Positive kernels for the spin-3/2 chain with Heisenberg couplings 2/(r² + 1)

Each site n ∈ ℤ has a spin Sₙ of length 3/2 (ħ = 1), and

H = Σₙ Σᵣ J(r) Sₙ·Sₙ₊ᵣ,

with J(r) = 2/(r² + 1) for every r ≥ 1. Bound the ground-state energy per site, e, with no cut-off on the range.

Bounds are rounded outwards (lower ones down, upper ones up), and each term of a lower bound, such as the self-energy, is rounded down. Gaps and percentages come from the printed numbers.

For a block of ℓ adjacent spins with total spin T, let Q(ℓ) = T² ≥ 0. Summed over positions, it holds each pair at distance r < ℓ with weight 2(ℓ − r), and each Sₙ² with weight ℓ. Since J = 1, 2/5, 1/5, 2/17, 1/13, 2/37, … is convex, the numbers a(ℓ) = [J(ℓ − 1) − 2J(ℓ) + J(ℓ + 1)]/2 are positive: a(4) = 23/1105, a(5) = 73/8177, a(6) ≈ 0.00441, a(7) ≈ 0.00241, …. Per site, the sum of a(ℓ)Q(ℓ) over ℓ ≥ 4 is ½G(0) Sₙ² + Σᵣ G(r) Sₙ·Sₙ₊ᵣ, where G equals J for r ≥ 3 and continues inwards along a straight line, G(2) = 24/85, G(1) = 31/85 and G(0) = 38/85. G is called a positive kernel because this operator is nonnegative. Odd blocks have half-integer spin and Q ≥ 3/4, so it is even at least (3/4)[a(5) + a(7) + …] ≥ 0.0099.

Taking that operator out of H leaves J − G = 54/85 at r = 1 and 2/17 at r = 2, and the self-energy −(19/85) Sₙ² = −57/68. Apart from that constant, this is the sum of the translates of

K = (27/85) (S₁·S₂ + S₂·S₃) + (2/17) S₁·S₃,

and so at least K's lowest level per site. The sectors of K begin at −129/85 ≈ −1.518 for total spin ½ (2 multiplets), −279/170 ≈ −1.6412 for 3/2 (4), −72/85 ≈ −0.847 for 5/2 (3), 9/34 ≈ 0.265 for 7/2 (2) and 144/85 ≈ 1.694 for 9/2 (1). So e ≥ −1.6412 − 0.8383 + 0.0099 = −2.4696.

A matrix-product state of bond dimension 24, with blocks of over 49 spins bounded piecewise by Cauchy–Schwarz, gives e ≤ −2.314. It has ⟨Q(4)⟩ = 2.35, ⟨Q(5)⟩ = 3.20, ⟨Q(6)⟩ = 2.56, ⟨Q(7)⟩ = 3.16 and ⟨Q(12)⟩ = 2.83. Its Σ a(ℓ)[⟨Q(ℓ)⟩ − min Q(ℓ)] over 4 ≤ ℓ ≤ 49 is 0.10, which is 64% of the gap from −2.314 down to −2.4696.

Using only blocks with ℓ ≥ 6 gives G(0), …, G(4) ≈ 0.1913, 0.1684, 0.1455, 0.1227, 0.09979, so J − G ≈ 0.8316, 0.2545, 0.0773, 0.0179. Sharing each remaining term unevenly among its copies on five spins gives

K = 0.14 S₁·S₂ + 0.2758 S₂·S₃ + 0.2758 S₃·S₄ + 0.14 S₄·S₅ + 0.08 S₁·S₃ + 0.0945 S₂·S₄ + 0.08 S₃·S₅ + 0.03865 S₁·S₄ + 0.03865 S₂·S₅ + 0.0179 S₁·S₅.

The lowest sectors of K begin at −1.985 for total spin ½, −2.02261 for 3/2, −1.764 for 5/2 and −1.411 for 7/2. So e ≥ −2.0227 − 0.3587 (self-energy) + 0.0032 (odd blocks) − 0.0005 (rounding of the couplings) = −2.3787.

Below, couplings that fit in a cluster are bounded by minimizing over density matrices with equal left and right marginals. The longer ones are each set to their least value, −3.75 J(r), or absorbed in a kernel that equals J at those distances. It is the straight line, or an optimized one that may hold any squares of weighted sums of 25 adjacent spins and reweight the odd blocks. A gap is the distance to −2.314 as a fraction of |e| ≈ 2.314.

spins | ΣJ beyond the cluster | bond by bond | gap | straight line | gap | optimized | gap | its time
3 | 0.75 | −5.376 | 132% | −2.4696 | 6.7% | −2.423 | 4.7% | 0.09 s
4 | 0.55 | −4.776 | 106% | −2.4696 | 6.7% | −2.423 | 4.7% | 0.1 s
5 | 0.44 | −4.049 | 75% | −2.377 | 2.7% | −2.361 | 2.0% | 0.3 s
6 | 0.36 | −3.827 | 65% | −2.377 | 2.7% | −2.361 | 2.0% | 5 s

Altogether −2.361 ≤ e ≤ −2.314. The lower bound comes from the table's optimized entry for five spins, by a separate certificate that is not printed. On six spins the optimized kernel leaves a gap of 0.047, 32 times smaller than the 1.513 from bounding far bonds one by one. The kernels there, and the uncertified means of Sₙ·Sₙ₊ᵣ, are:

r | J | straight-line G | optimized G | mean with the optimized G | in the trial state
0 | – | 0.138 | 0.170 | – | –
1 | 1.0 | 0.124 | 0.163 | −2.882 | −2.802
2 | 0.40 | 0.110 | 0.146 | 1.867 | 1.637
3 | 0.20 | 0.096 | 0.123 | −1.720 | −1.195
4 | 0.12 | 0.082 | 0.098 | 1.867 | 0.911
5 | 0.077 | 0.068 | 0.074 | −2.882 | −0.749